The one-dimensional soft-Coulomb model of Be²⁺

Two electrons on a continuous line repel by w(r) = 1/√(r² + 0.5625), in atomic units. A nucleus of charge 4 attracts each with v(x) = −4/√(x² + 0.5625). E is the lowest singlet, and E′ the lowest triplet.

Bounds, including those on v and orbital energies, are rounded outwards (lower ones down, upper ones up). Tabulated gaps come from the printed numbers.

Cutting the line at ±7 with Neumann conditions can only lower E, and v ≥ −0.569 outside. With one or two electrons out there, their repulsion dropped and the rest bounded as below, the energy is at least −4.153 − 0.569 = −4.722 or −2 × 0.569 = −1.138. So a lower bound for |x| < 7 holds on the whole line, up to −4.722.

At the nucleus, v(0) = −16/3. Inside the cuts, orbitals 1 to 5 have energies of at least −4.153, −2.417, −1.546, −1.058, −0.779. Dropping w gives E ≥ −2 × 4.153 = −8.306.

A preliminary trial state gives E ≤ −7.26. Bazley's inequality w ≥ P[P(w + c)⁻¹P]⁻¹P − c holds for any projection P and shift c > 0. If P keeps the orbital products with energy under the cutoff −7.26 + c, all others stay at or above −7.26, and a finite matrix gives the bound. For the orbitals (1,1) alone, ⟨w⟩ ≈ 1.058 would become 1/0.6600 − 0.5 ≈ 1.015 at c = 0.5. The cutoff −6.76 keeps one singlet and gives −7.290. The best trial state's main configurations in the first eight orbitals have these uncertified weights.
orbitals | energy | in that matrix's lowest state | in the best trial state
(1,1) | −2 × 4.153 = −8.306 | 1.0000 | 0.9940
(1,3) | −4.153 − 1.546 = −5.699 | left out | 0.0034
(2,2) | −2 × 2.417 = −4.834 | left out | 0.0016
(1,5) | −4.153 − 0.779 = −4.932 | left out | 0.0003
all others | – | under 0.0005 | 0.0007

Rayleigh–Ritz with walls at ±7 gives upper bounds, and gaps are relative to w's effect, 1.04.
c | cutoff | Neumann states | lower | upper | gap | time
0.5 | −6.76 | 1 | −7.290 | −7.246 | 4.2% | 30 ms
2 | −5.26 | 3 | −7.269 | −7.254 | 1.4% | 40 ms
3 | −4.26 | 9 | −7.2655 | −7.2612 | 0.41% | 30 ms
5 | −2.26 | 23 | −7.2643 | −7.2630 | 0.13% | 40 ms
10 | 2.74 | 108 | −7.26392 | −7.26375 | 0.016% | 60 ms
30 | 22.74 | 434 | −7.2638752 | −7.2638719 | 0.00032% | 0.23 s
So −7.2638752 ≤ E ≤ −7.2638719. Even without w, the enclosures of the orbital energies would leave a gap of 1.2×10⁻⁶. Removing one electron leaves Be³⁺ in [−4.15236, −4.15235], costing 3.1115119 to 3.1115252.

The same method encloses the other state.
state | bound without w (inside the cuts) | main orbitals and weight | lower | upper | minus E
lowest triplet | −6.570 | (1,2), 99% | −5.8820097 | −5.8820066 | [1.3818622, 1.3818686]

Heavier nuclei give:
nuclear charge | E | E′ − E
5 | [−9.56050, −9.56048] | [1.71549, 1.71552]
6 | [−11.89443, −11.89442] | [2.02166, 2.02168]
8 | [−16.63960, −16.63959] | [2.57297, 2.57299]